Choosing N-representability conditions beyond P, Q and G: 9 electrons in 8 orbitals of the radical anion of triazene with its N2–N3 bond stretched to 3.55 Å

H₃N₃⁻, the radical anion of triazene (SMILES NN=N, with its heavy atoms numbered from the left), with its N2–N3 bond stretched from 1.38 to 3.55 Å. Bond lengths in Å: N1–N2 1.44; N3–H6 1.03. We keep 9 electrons in 8 atom-centred combinations of ROHF/def2-SVP orbitals of the doublet, and freeze the other 16. They are 1 = p(N2), 2 = sp(N1→N2), 3 = sp(N2→N1), 4 = sp(N3→H6), 5 = s(H6), 6 = p(N3), 7 = p′(N2), 8 = p′(N3).

H = Σ h_pq E_pq + ½ Σ (pq|rs)(E_pq E_rs − δ_qr E_ps), where E_pq = a_p†a_q + b_p†b_q, and a and b annihilate up and down electrons. Our bounds are for this finite model, defined by these rounded integrals, with h_pq = h_qp, (pq|rs) = (qp|rs) = (rs|pq) and all others zero. Repulsion integrals under 2 were replaced by their mean field. All energies are in millihartree.
h11 = −2741, h22 = −2590, h33 = −3092, h44 = −3165, h55 = −2276, h66 = −2762, h77 = −2697, h88 = −2828, h12 = 7, h13 = 11, h14 = −4, h15 = −3, h17 = 8, h18 = −25, h23 = −463, h24 = −1, h25 = 1, h28 = 5, h34 = −3, h35 = 3, h37 = 7, h38 = 10, h45 = −443, h47 = 4, h48 = −29, h58 = −13, h67 = −2, h78 = 11
(11|11) = 631, (11|22) = 394, (11|33) = 650, (11|44) = 148, (11|55) = 133, (11|66) = 149, (11|77) = 565, (11|88) = 156, (22|22) = 904, (22|33) = 522, (22|44) = 126, (22|55) = 111, (22|66) = 128, (22|77) = 400, (22|88) = 132, (33|33) = 890, (33|44) = 143, (33|55) = 129, (33|66) = 144, (33|77) = 646, (33|88) = 151, (44|44) = 948, (44|55) = 524, (44|66) = 687, (44|77) = 145, (44|88) = 710, (55|55) = 776, (55|66) = 401, (55|77) = 131, (55|88) = 400, (66|66) = 670, (66|77) = 146, (66|88) = 624, (77|77) = 625, (77|88) = 153, (88|88) = 720
(12|12) = 5, (13|13) = 53, (17|17) = 31, (23|23) = 16, (27|27) = 2, (37|37) = 50, (45|45) = 19, (46|46) = 68, (48|48) = 69, (56|56) = 7, (58|58) = 5, (68|68) = 35
(11|18) = 4, (11|23) = −3, (11|37) = −5, (11|48) = 5, (11|58) = 4, (11|78) = −2, (22|23) = 17, (22|27) = 2, (22|37) = −2, (22|38) = −2, (22|48) = 3, (22|58) = 3, (33|18) = 5, (33|23) = 12, (33|27) = 2, (33|37) = −7, (33|38) = −2, (33|48) = 5, (33|58) = 4, (33|78) = −3, (44|12) = −2, (44|13) = −3, (44|15) = 3, (44|17) = −3, (44|18) = 11, (44|38) = 2, (44|45) = 9, (44|48) = 2, (44|57) = −2, (44|78) = −6, (55|13) = −2, (55|15) = 5, (55|17) = −2, (55|18) = 3, (55|35) = 2, (55|45) = 38, (55|57) = −3, (55|58) = −3, (66|12) = −2, (66|13) = −3, (66|15) = 2, (66|17) = −3, (66|18) = 9, (66|37) = 2, (66|45) = −8, (66|78) = −4, (77|18) = 3, (77|23) = −6, (77|37) = −6, (77|48) = 5, (77|58) = 4, (77|78) = −2, (88|12) = −2, (88|13) = −3, (88|15) = 2, (88|17) = −3, (88|18) = 11, (88|37) = 2, (88|38) = 2, (88|45) = −11, (88|48) = 3, (88|78) = −5
(12|13) = 4, (14|48) = 2, (46|56) = 5, (48|58) = 2

How cheaply can we bound the energy E of the lowest doublet to within 2? The variational 2-RDM (two-electron reduced density matrix) lower bound, or bootstrap, is a semidefinite program. Its unknowns are the one- and two-body moments (expectation values), and it minimizes ⟨H⟩ under conditions that the true state meets. The moments that it finds, the minimizer, need not be those of any state. They can be taken real, and averaged over spin rotations. For an open shell, averaging over rotations makes the program smaller but the bound weaker. We start with the sum rules ⟨N⟩ = 9, ⟨E_pq N⟩ = 9⟨E_pq⟩ and ⟨S²⟩ = ¾, and with ⟨O†O⟩ ≥ 0 for every O that removes two electrons (the P condition), adds two (Q) or moves one (G). At each step we try further conditions, going on to larger ones, up to a limit, if none gains much. We shortlist them by their results, and from that list keep the cheapest that meets the target, or else the cheapest that gains at least half as much as the best.

For orbital 1, say, α1 = a1†a1, β1 = b1†b1, α1′ = 1 − α1, n1 = E11, m1 = 2 − n1, q1 = n1 − 1, S1 is its spin, and z1 and s1 project on zero and single occupation. A configuration lists the number of electrons in each orbital. The upper bound comes from a trial state, here the lowest doublet eigenvector, at −15052.25. Its main configurations, with their weights rounded down, are 21111111 32.2%, 22011111 16.7%, 21120111 16.6%, 22020111 8.6%, 20211111 7.0%, 21102111 6.8%. Numbers are computed in floating point unless they are called proved. Proved bounds are rounded outwards. Unproved energies and gains can be off by 1 in their last digit, as we round them so that they add up. Working uses the printed numbers, an expectation value given without working uses the unrounded moments, and a 0 may be a small number rounded.

Step 1. P, Q and G give −15089.04, which leaves a gap of 36.79. We show a few of the moments, rounded, in units of 10⁻³. We mostly pick ones that differ a lot from the trial state's, or that a test below depends on.
moment | meaning | trial state | minimizer
m1 | holes in p(N2) | 25 | 425
q2 | excess electrons in sp(N1→N2) | 172 | 126
q6 | excess electrons in p(N3) | 0 | 189
m1q2 | holes in p(N2) times excess electrons in sp(N1→N2) | 4 | 53
q6q8 | excess electrons in p(N3) times excess electrons in p′(N3) | 0 | −99
S1·S8 | spin correlation of p(N2) and p′(N3) | −7 | −211
E54 | an electron from sp(N3→H6) to s(H6) | 959 | 965
Against the trial state, the minimizer changes the terms of H that move no electrons by −24.7. Among the others, it saves most on moving an electron from sp(N3→H6) to s(H6) (−9.3).

To find the numbered tests, we scan thousands of simple inequalities at the minimizer, and pick a few that it breaks, favouring short ones with a large estimated gain. For contrast, we sometimes add one that it meets.

Erdahl's T1 condition is ⟨O†O + OO†⟩ ≥ 0 for any sum O of products of three annihilators. The three-body terms cancel.
(1) This tests the spins and occupations of p(N2), sp(N1→N2) and sp(N2→N1) with the T1 operators u = b1a2a3 and v = a1a2b3, writing (u,v) for ⟨u†v + vu†⟩.
(u,u) = ⟨β1α2α3 + β1′α2′α3′⟩ = ⟨β1′ − β1′α2 − β1′α3 + α2α3⟩ = 213 − 112 − 109 + 1 = −7, which is already impossible
(v,v) = ⟨α1α2β3 + α1′α2′β3′⟩ = ⟨α1′ − α1′α2 − α1′β3 + α2β3⟩ = 213 − 127 − 109 + 296 = 273
(u,v) = ⟨−a1†b3†b1a3⟩ = 16
For O = 12u − v, (O,O) = 144(−7) + 273 − 24(16) = −1119, which is impossible. The trial state gives 371.

(2) X = q6 + q8, the electrons in p(N3) and p′(N3) less 2, takes integer values, so X² ≥ X.
⟨X⟩ = ⟨q6 + q8⟩ = 189 + 123 = 312
⟨X²⟩ = ⟨2 − s6 − s8 + 2 q6q8⟩ = 2000 − 810 − 875 + 2(−99) = 117
⟨½X(X − 1)⟩ = ½(117) − ½(312) = −97.5, which is impossible. The trial state gives 0.4.

T2 is like T1, but for products of a creator followed by two annihilators. T2′ extends T2 by letting each of its two squares add its own single annihilators, on any of the same orbitals, to O. Braces limit O to some orbitals. Three sets in braces give the orbitals for each of O's three factors. Doublet or quartet limits O to that spin. We can ask that a few orbitals have a positive reduced density matrix, with only the electron numbers and spins that the other orbitals can complete. Its higher moments are new unknowns, shared with any other condition on those orbitals.
A condition's cost is its number of Lagrange multipliers: one for an equation or inequality, and r(r + 1)/2 for each spin block with r rows, which makes 6304 for P, Q and G. Its least eigenvalue is that of its matrix at the current minimizer, in the moments' units, with a row for each distinct product of operators. Its gain is the rise in the bound when we add it and solve again. A density matrix has a row for each allowed state. Higher moments are chosen to make the least eigenvalue as large as possible, even where kept conditions share them.
To search for good orbitals for a type of condition, we estimate the gains of many choices, solve with up to three of the most promising, and list the best. Other candidates may just take the orbitals of a numbered test. In all we solve with 14 conditions, and list 9.
condition | cost | least eigenvalue | gain
density matrix of {6,8} | 15 | −12 | 19.58
(2) for every choice of orbitals | 28 | – | 25.55
quartet T2 on {1,3,7}†{2}{1,3,7} | 45 | −7.2 | 1.65
T2′ on {1,7}†{2}{3} | 81 | −6.8 | 1.45
density matrix of {1,2,3} | 105 | −0.66 | 1.80
T1 on {1,2,3,7} | 220 | −11 | 2.64
(1) for every choice of orbitals | 336 | – | 1.61
T1 on {2,5}{1,3,6}{1,2,4,5} | 686 | −9.0 | 1.73
doublet T2 on {4,5}†{4,6,8}{1,5,6,8} | 820 | −8.5 | 1.22
We keep the density matrix of {6,8}, and the gap falls to 17.21.

Step 2.
moment | meaning | trial state | minimizer
m1 | holes in p(N2) | 25 | 193
s6 | p(N3) singly occupied | 1000 | 849
m1q7 | holes in p(N2) times excess electrons in p′(N2) | 13 | 87
q5q6 | excess electrons in s(H6) times excess electrons in p(N3) | 0 | −52
E64² | a pair from sp(N3→H6) to p(N3) | 0 | −35

(3) This tests the spins and occupations of sp(N3→H6), s(H6) and p(N3) with the T1 operators u = a4a5b6 and v = a4b5a6.
(u,u) = ⟨α4α5β6 + α4′α5′β6′⟩ = ⟨1 − α4 − α5 − β6 + α4α5 + α4β6 + α5β6⟩ = 1000 − 573 − 437 − 573 + 11 + 302 + 263 = −7, which is already impossible
(v,v) = ⟨α4β5α6 + α4′β5′α6′⟩ = ⟨1 − α4 − β5 − α6 + α4β5 + α4α6 + β5α6⟩ = 1000 − 573 − 437 − 573 + 305 + 336 + 263 = 321
(u,v) = ⟨−a5†b6†b5a6⟩ = −41
For O = 7u + v, (O,O) = 49(−7) + 321 + 14(−41) = −596, which is impossible. The trial state gives 68.

(4) X = m1 − q7, or 3 less the electrons in p(N2) and p′(N2), takes integer values, so X² ≥ X.
⟨X⟩ = ⟨m1 − q7⟩ = 193 − (−2) = 195
⟨X²⟩ = ⟨1 + m1 + 2 z1 − s7 − 2 m1q7⟩ = 1000 + 193 + 2(3) − 936 − 2(87) = 89
⟨½X(X − 1)⟩ = ½(89) − ½(195) = −53, which is impossible. The trial state gives 0.9.

We solve with 12 conditions, and list 9.
condition | cost | least eigenvalue | gain
(3) alone | 1 | – | 2.24
density matrix of {1,7} | 15 | −6.6 | 5.97
(4) for every choice of orbitals | 28 | – | 5.97
T1 on {4,5,6,8} | 220 | −21 | 6.27
T1 on {3,4,5,6} | 220 | −21 | 2.89
T2′ on {1,7,8}†{4,5}{4,5} | 259 | −14 | 1.78
(3) for every choice of orbitals | 336 | – | 2.79
quartet T2 on {1,4,7}†{2,4,5,7}{3,4,5,7} | 465 | −12 | 1.81
T2′ on {4,5,8} | 606 | −12 | 1.68
We keep the density matrix of {1,7}, and the gap falls to 11.24.

Step 3. The unit is now 10⁻⁴.
moment | meaning | trial state | minimizer
m1 | holes in p(N2) | 247 | 1456
s6 | p(N3) singly occupied | 9998 | 9202
q5q6 | excess electrons in s(H6) times excess electrons in p(N3) | 0 | −199
S4·S6 | spin correlation of sp(N3→H6) and p(N3) | 416 | 587
E31² | a pair from p(N2) to sp(N2→N1) | −269 | −846

(5) This tests the spins and occupations of sp(N3→H6), s(H6) and p(N3) with the T1 operators u = a4a5b6 and v = b4a5a6.
(u,u) = ⟨α4α5β6 + α4′α5′β6′⟩ = ⟨1 − α4 − α5 − β6 + α4α5 + α4β6 + α5β6⟩ = 10000 − 5785 − 4249 − 5387 + 38 + 2871 + 2487 = −25, which is already impossible
(v,v) = ⟨β4α5α6 + β4′α5′α6′⟩ = ⟨1 − β4 − α5 − α6 + β4α5 + β4α6 + α5α6⟩ = 10000 − 5785 − 4249 − 5387 + 2951 + 2871 + 2050 = 2451
(u,v) = ⟨−a4†b6†b4a6⟩ = 391
For O = 7u − v, (O,O) = 49(−25) + 2451 − 14(391) = −4248, which is impossible. The trial state gives 398.

We solve with 12 conditions, and list 8.
condition | cost | least eigenvalue | gain
(5) alone | 1 | – | 0.63
doublet T2 on {1}†{4,5}{4,5} | 10 | −72 | 0.95
T1 on {4,5,6} | 37 | −103 | 1.65
density matrix of {4,5,6} | 105 | −6.7 | 2.89
T1 on {1,5}{2,4}{3,6} | 172 | −91 | 2.79
T1 on {4,5,6,8} | 220 | −104 | 3.81
quartet T2 on {1,4,7,8}†{4,7,8}{5,7,8} | 300 | −103 | 1.66
T2′ on {4,5,8} | 606 | −85 | 1.71
We keep the density matrix of {4,5,6}, and the gap falls to 8.35.

Step 4.
moment | meaning | trial state | minimizer
m1 | holes in p(N2) | 247 | 1090
m1q2 | holes in p(N2) times excess electrons in sp(N1→N2) | 35 | 195
m1q7 | holes in p(N2) times excess electrons in p′(N2) | 127 | 348
S1·S8 | spin correlation of p(N2) and p′(N3) | −74 | −371
E31² | a pair from p(N2) to sp(N2→N1) | −269 | −768
Against the trial state, the minimizer changes the terms of H that move no electrons by −7.7. Among the others, it saves most on moving a pair from p(N2) to sp(N2→N1) (−2.6), then an electron from p(N2) to p′(N3) (−2.1), then an electron from p′(N2) to p′(N3) (−1.8).

(6) X = m1 − q2 − q3 − q7, or 5 less the electrons in p(N2), sp(N1→N2), sp(N2→N1) and p′(N2), takes integer values, so X² ≥ X.
⟨X⟩ = ⟨m1 − q2 − q3 − q7⟩ = 1090 − 1666 − (−1598) − 243 = 779
⟨X²⟩ = ⟨3 + m1 + 2 z1 − s2 − s3 − s7 − 2 m1q2 − 2 m1q3 − 2 m1q7 + 2 q2q3 + 2 q2q7 + 2 q3q7⟩ = 30000 + 1090 + 2(52) − 5787 − 5774 − 9651 − 2(195) − 2(91) − 2(348) + 2(−4158) + 2(79) + 2(−39) = 478
⟨½X(X − 1)⟩ = ½(478) − ½(779) = −150.5, which is impossible. The trial state gives 2.8.

We solve with 12 conditions, and list 7.
condition | cost | least eigenvalue | gain
(6) alone | 1 | – | 1.96
quartet T2 on {1,4,8}†{4,8}{1,5,8} | 120 | −47 | 0.23
T1 on {1,2,3,7} | 220 | −73 | 2.67
T1 on {4,5,6,8} | 220 | −55 | 1.40
T1 on {1,4}{2,5,8}{3,4,8} | 587 | −65 | 1.98
T2′ on {2,3,7} | 606 | −67 | 1.28
doublet T2 on {1,4,5}†{4,5}{1,4,5,8} | 666 | −63 | 1.07
We keep (6) alone, and the gap falls to 6.39.

Step 5.
moment | meaning | trial state | minimizer
q2q7 | excess electrons in sp(N1→N2) times excess electrons in p′(N2) | 19 | 64
S2·S7 | spin correlation of sp(N1→N2) and p′(N2) | −259 | −501
S3·S7 | spin correlation of sp(N2→N1) and p′(N2) | 243 | 496
S4·S8 | spin correlation of sp(N3→H6) and p′(N3) | 423 | 582
E81 | an electron from p(N2) to p′(N3) | −1013 | −1484

(7) This tests the spins and occupations of sp(N1→N2), sp(N2→N1) and p′(N2) with the T2 operators u = a7†a2a3 and v = b7†b2a3.
(u,u) = ⟨α2α3α7′ + α2′α3′α7⟩ = ⟨α7 + α2α3 − α2α7 − α3α7⟩ = 5137 + 10 − 2841 − 2302 = 4
(v,v) = ⟨β2α3β7′ + β2′α3′β7⟩ = ⟨β7 + β2α3 − β2β7 − α3β7⟩ = 5137 + 2896 − 2841 − 1972 = 3220
(u,v) = ⟨a2†b7†b2a7⟩ = 334
For O = 10u − v, (O,O) = 100(4) + 3220 − 20(334) = −3060, which is impossible. The trial state gives 1140.

(8) This tests the spins and occupations of sp(N3→H6), s(H6) and p′(N3) with the T1 operators u = a4a5b8 and v = a4b5a8.
(u,u) = ⟨α4α5β8 + α4′α5′β8′⟩ = ⟨1 − α4 − α5 − β8 + α4α5 + α4β8 + α5β8⟩ = 10000 − 5857 − 4146 − 5139 + 18 + 2793 + 2358 = 27
(v,v) = ⟨α4β5α8 + α4′β5′α8′⟩ = ⟨1 − α4 − β5 − α8 + α4β5 + α4α8 + β5α8⟩ = 10000 − 5857 − 4146 − 5139 + 2893 + 3181 + 2358 = 3290
(u,v) = ⟨−a5†b8†b5a8⟩ = −412
For O = 9u + v, (O,O) = 81(27) + 3290 + 18(−412) = −1939, which is impossible. The trial state gives 545.

We solve with 19 conditions, and list 11.
condition | cost | least eigenvalue | gain
(7) with any coefficients | 3 | −30 | 0.43
density matrix of {2,3,7} | 105 | −5.3 | 1.78
density matrix of {4,5,8} | 105 | −5.0 | 1.13
T1 on {2,3}{1,2,7}{1,3,7} | 181 | −46 | 1.88
T1 on {1,2,3,7} | 220 | −46 | 1.91
T2 on {2,3,7} | 423 | −67 | 1.43
quartet T2 on {2,3,4,5,8}†{2,4,8}{3,4,8} | 465 | −22 | 0.19
T2′ on {2,3,7} | 606 | −67 | 1.51
T1 on {1,2,3,5,7} | 875 | −46 | 1.92
density matrix of {1,2,3,7} | 944 | −1.4 | 3.00
T2 on {1,2,3,5,7}†{2,3}{3,7,8} | 1865 | −69 | 1.89
We keep the density matrix of {2,3,7}, and the gap falls to 4.61.

Step 6.
moment | meaning | trial state | minimizer
m1 | holes in p(N2) | 247 | 665
S4·S5 | spin correlation of sp(N3→H6) and s(H6) | −4264 | −4313
S4·S8 | spin correlation of sp(N3→H6) and p′(N3) | 423 | 581
S6·S7 | spin correlation of p(N3) and p′(N2) | −4848 | −4131
E81 | an electron from p(N2) to p′(N3) | −1013 | −1442

(9) This tests the spins and occupations of sp(N3→H6), s(H6) and p′(N3) with the T1 operators u = a4a5b8, v = a4b5a8 and w = a4a6b6.
(u,u) = ⟨α4α5β8 + α4′α5′β8′⟩ = ⟨1 − α4 − α5 − β8 + α4α5 + α4β8 + α5β8⟩ = 26
(v,v) = ⟨α4β5α8 + α4′β5′α8′⟩ = ⟨1 − α4 − β5 − α8 + α4β5 + α4α8 + β5α8⟩ = 3289
(w,w) = ⟨α4α6β6 + α4′α6′β6′⟩ = ⟨1 − α4 − α6 − β6 + α4α6 + α4β6 + α6β6⟩ = 23
(u,v) = ⟨−a5†b8†b5a8⟩ = −411
(u,w) = ⟨a5†b8†b6a6⟩ = −6
(v,w) = ⟨−a8†b5†b6a6⟩ = 6
For O = 15u + 2v + w, (O,O) = 225(26) + 4(3289) + 23 + 60(−411) + 30(−6) + 4(6) = −5787, which is impossible. The trial state gives 2318. Mixing in 5787/8105 ≈ 71% of the trial state would repair it, so alone it can close at most that much of the gap.

We solve with 16 conditions, and list 9.
condition | cost | least eigenvalue | gain
(9) alone | 1 | – | 0.35
T2′ on {4,5,8} | 606 | −63 | 0.92
T1 on {1,3,4,5,8} | 875 | −49 | 0.91
density matrix of {4,5,6,8} | 944 | −1.3 | 2.10
density matrix of {1,2,3,7} | 944 | −1.1 | 1.22
T2′ on {4,5,8}†{4,8}{1,4,5,7} | 1771 | −67 | 1.16
T1 on {1,2,3,4,5,8} | 2695 | −51 | 1.69
T2′ on {4,5,6,8} | 2928 | −66 | 2.00
quartet T2 on {4,6,7,8}†{2,4,5,6,7,8}{3,4,5,6,7,8} | 3570 | −164 | 0.31
We keep the density matrix of {4,5,6,8}, and the gap falls to 2.51.

Step 7.
moment | meaning | trial state | minimizer
S1·S3 | spin correlation of p(N2) and sp(N2→N1) | 4 | 71
S6·S7 | spin correlation of p(N3) and p′(N2) | −4848 | −3941
S7·S8 | spin correlation of p′(N2) and p′(N3) | −4881 | −5492
E87 | an electron from p′(N2) to p′(N3) | 975 | 1621
E21E32 | electrons from p(N2) to sp(N1→N2) and from sp(N1→N2) to sp(N2→N1) | −74 | −211
Against the trial state, the minimizer changes the terms of H that move no electrons by +0.10. Among the others, it saves most on moving an electron from p′(N2) to p′(N3) (−1.37), then an electron from p(N2) to p′(N3) (−1.12), then a pair from p(N2) to sp(N2→N1) (−0.56).

(10) This tests the amplitude for moving an electron from p(N2) to sp(N2→N1) with the T1 operators u = b1a2a3 and v = a2a3b3.
(u,u) = ⟨β1α2α3 + β1′α2′α3′⟩ = ⟨β1′ − β1′α2 − β1′α3 + α2α3⟩ = 294 − 149 − 169 + 15 = −9, which is already impossible
(v,v) = ⟨α2α3β3 + α2′α3′β3′⟩ = ⟨1 − α2 − α3 − β3 + α2α3 + α2β3 + α3β3⟩ = 10000 − 5855 − 4154 − 4154 + 15 + 2888 + 1268 = 8
(u,v) = ⟨−b3†b1 + b3†b1α2 + b3†b1α3⟩ = −45 + 18 + 22 = −5
For O = 2u + v, (O,O) = 4(−9) + 8 + 4(−5) = −48, which is impossible. The trial state gives 31. So alone it can close at most 48/79 ≈ 61% of the gap.

(11) Let T = S4 + S5, the spin of sp(N3→H6) and s(H6), and R = S − T. They must couple to spin ½, so T·S = ½(S² + T² − R²) is 0 if T² = 0, and otherwise has these ranges: T² = ¾, −¼ to ¾; T² = 2, −½ to 1. So T² + 3 T·S ≥ 0.
⟨T²⟩ = ⟨¾ s4 + ¾ s5 + 2 S4·S5⟩ = ¾(5781) + ¾(5781) + 2(−4269) = 133.5
⟨T·R⟩ = ⟨S1·S4 + S2·S4 + S3·S4 + S4·S6 + S4·S7 + S4·S8 + S1·S5 + S2·S5 + S3·S5 + S5·S6 + S5·S7 + S5·S8⟩ = −27 + 20 + (−15) + 413 + (−441) + 418 + (−16) + (−5) + 11 + (−444) + 399 + (−454) = −141
With T·S = T² + T·R, ⟨T² + 3 T·S⟩ = ⟨4 T² + 3 T·R⟩ = 4(133.5) + 3(−141) = 111, so it holds. The trial state gives 245.

We solve with 9 conditions, and list 6.
condition | cost | least eigenvalue | gain
(11) alone | 1 | – | 0.00
(10) alone | 1 | – | 0.06
(10) with any coefficients | 3 | −11 | 0.06
density matrix of {1,2,3,7} | 944 | −0.98 | 1.04
doublet T2 on {1,6,7,8}†{2,3,7}{2,3,6,7,8} | 3570 | −176 | 0.36
T2′ on {1,2,4,8}†{2,7,8}{2,3,6,7} | 5131 | −146 | 0.27
We keep the density matrix of {1,2,3,7}, and the gap falls to 1.47.

These seven additions cost 2129, and meet the target. Leaving out each addition in turn would lose 0.00, 0.00, 0.00, 0.00, 0.00, 1.92 and 1.04. So the density matrix of {4,5,6}, the costliest that the target can spare, could now be dropped, which would save 105 and leave a gap of 1.47. For comparison, P, Q and G would leave 30.41 with all of T1 at a cost of 15792, or 27.03 with all of T2′ at a cost of 164856.

For the member of the multiplet with Sz = S, which S₊ annihilates, instead of the average over rotations, P, Q and G alone would cost 18200 and leave an energy gap of 34.79.

For the conditions that we kept, the Lagrange multipliers write H as a constant plus terms with nonnegative expectation values (a sum-of-squares certificate, too long to print). Rounding them and the trial state, checking in exact arithmetic and rounding the result outwards proves −15053.73 ≤ E ≤ −15052.25.
Evaluating the certificate in the trial state shows where the remaining gap is, rounded so as to add up: 0.04 in P, 0.25 in Q, 0.93 in G, 0.17 in the density matrix of {4,5,6,8} and 0.08 in the density matrix of {1,2,3,7}. The other conditions have under 0.01 each.